The scattering parameter of the tail 1/r⁶ + 1/r⁷ outside a hard core in four dimensions, ℓ = 0, bounded by its Born series

In the continuum in four dimensions, H = −∇² + g v(r) (ħ = 1, mass ½), with v(r) = 1/r⁶ + 1/r⁷ outside a hard core at r = 1, where the wavefunction vanishes. At zero energy and ℓ = 0 the radial function R approaches 1 − a/r². How tightly do N Born terms confine a at g = −18 and g = 80, and what changes with v divided by r²?

Bounds are rounded outwards (lower ones down, upper ones up), as is the limit on the eigenvalues x, but coefficients in formulas go to the nearest. Percentages, except shares of μ, come from the printed numbers.

Expand r²R = Σ(−g)ⁿfₙ from the free solution f₀ = r² − 1. Later orders are bounded and solve −fₙ₊₁″ + fₙ₊₁′/r = v fₙ with fₙ₊₁(1) = 0. Then a = 1 + m₀g − m₁g² + m₂g³ − …, with mₙ = fₙ₊₁(∞).

v f₀ = 1/r⁴ + 1/r⁵ − 1/r⁶ − 1/r⁷
f₁ = 17/140 − 1/(8r²) − 1/(15r³) + 1/(24r⁴) + 1/(35r⁵)
m₀ = 17/140 ≈ 0.1214286
v f₁ = 17/(140r⁶) + 17/(140r⁷) − 1/(8r⁸) − 23/(120r⁹) − 1/(40r¹⁰) + 59/(840r¹¹) + 1/(35r¹²)
f₂ = 5119/1455300 − 17/(3360r⁴) − 17/(4900r⁵) + 1/(384r⁶) + 23/(7560r⁷) + 1/(3200r⁸) − 59/(83160r⁹) − 1/(4200r¹⁰)
m₁ = 5119/1455300 ≈ 0.003517488
m₂ ≈ 0.0001427123, m₃ ≈ 6.062048×10⁻⁶, m₄ ≈ 2.599228×10⁻⁷, m₅ ≈ 1.116863×10⁻⁸, m₆ ≈ 4.801513×10⁻¹⁰

These are moments of a positive measure μ on the eigenvalues x of the Birman–Schwinger kernel K = √v (−∇²)⁻¹ √v, and a − 1 = ∫ g dμ/(1 + gx). Here Tr K = 59/840 ≈ 0.070238 and Tr K² = 4649/2328480 ≈ 0.0019966, which exceeds each x², so 0 < x < 1/22. For g > −22, Jensen's inequality for dμ shows that 1 + (17g/140)/(1 + 5119g/176715) is below a for repulsion and above it for attraction. For x dμ it gives a ≤ 1 + 17g/140 − (5119g²/1455300)/(1 + 0.0405722g). For (1 − 22x)dμ, whose mean is (m₁ − 22m₂)/(m₀ − 22m₁) ≈ 0.00857822, it gives a ≥ 1 + 0.0542894g/(1 + 0.00857822g) + 0.0671392g/(1 + g/22). With m₀m₂ − m₁² ≈ 4.9566×10⁻⁶, m₀m₃ − m₁m₂ ≈ 2.3412×10⁻⁷ and m₁m₃ − m₂² ≈ 9.5638×10⁻¹⁰, the two-point Gauss rule sharpens the first formula to 1 + (17g/140 + 0.00221797g²)/(1 + 0.0472331g + 0.000192951g²). Decimals are shown rounded, while these formulas, the Born sums and the bounds use unrounded ones. The tables use such rules for N moments, fixing nodes at the ends of the range as needed (Radau, Lobatto), and gaps are relative to a − 1 as found by direct integration.

At g = −18 the sector has no bound state, since 18 < 22:
N | Born sum | lower | upper | gap
1 | −1.186 | −11.03 | −1.18 | 141%
2 | −2.325 | −7.46 | −3.56 | 56%
3 | −3.158 | −6.81 | −5.41 | 20%
4 | −3.794 | −6.47 | −5.909 | 8.1%
5 | −4.285 | −6.12 | −5.9621 | 2.3%
6 | −4.665 | −5.979 | −5.96537 | 0.20%
7 | −4.959 | −5.96610 | −5.9655144 | 0.0084%
Direct integration (uncertified) gives −5.9655188, so the four-term sum misses by 31% and the Gauss rule by 0.81%.

At g = 80 the series diverges, its radius being below m₀/m₁ ≈ 34.52:
N | Born sum | lower | upper | gap
1 | 10.71 | 3.09 | 10.72 | 189%
2 | −11.80 | 3.92 | 5.86 | 48%
3 | 61.27 | 4.73 | 5.42 | 17%
4 | −187.0 | 4.975 | 5.23 | 6.3%
5 | 664.7 | 5.000 | 5.059 | 1.5%
6 | −2263 | 5.0456 | 5.0554 | 0.24%
7 | 7806 | 5.0460 | 5.04729 | 0.032%
Direct integration (uncertified) gives 5.04713, so the upper bound has 72% of the slack at N = 4.

With v divided by r²:
v f₀ = 1/r⁶ + 1/r⁷ − 1/r⁸ − 1/r⁹
f₁ = 169/5040 − 1/(24r⁴) − 1/(35r⁵) + 1/(48r⁶) + 1/(63r⁷)
m₀ = 169/5040 ≈ 0.03353175
v f₁ = 169/(5040r⁸) + 169/(5040r⁹) − 1/(24r¹²) − 59/(840r¹³) − 13/(1680r¹⁴) + 37/(1008r¹⁵) + 1/(63r¹⁶)
f₂ = 87973/145297152 − 169/(241920r⁶) − 169/(317520r⁷) + 1/(2880r¹⁰) + 59/(120120r¹¹) + 13/(282240r¹²) − 37/(196560r¹³) − 1/(14112r¹⁴)
m₁ = 87973/145297152 ≈ 0.0006054695
m₂ ≈ 0.00001358002, m₃ ≈ 3.142538×10⁻⁷
Now Tr K = 37/1008 ≈ 0.036706 and Tr K² = 5483/9434880 ≈ 0.00058114, so 0 < x < 1/41. For g > −41, 1 + 0.0112975g/(1 + 0.00559157g) + 0.0222343g/(1 + g/41) ≤ a ≤ 1 + 169g/5040 − 0.000605470g²/(1 + 0.0224289g). At g = −18 that is 0.0604 ≤ a ≤ 0.0675, around the integrated 0.06424, a gap of 0.76% instead of 20%. The Gauss rule 1 + (169g/5040 + 0.000269078g²)/(1 + 0.0260812g + 0.0000659474g²) gives a ≤ 0.06436. Numerically, the largest x is 1/42.87 instead of 1/23.26, and its share of μ 74% instead of 63%.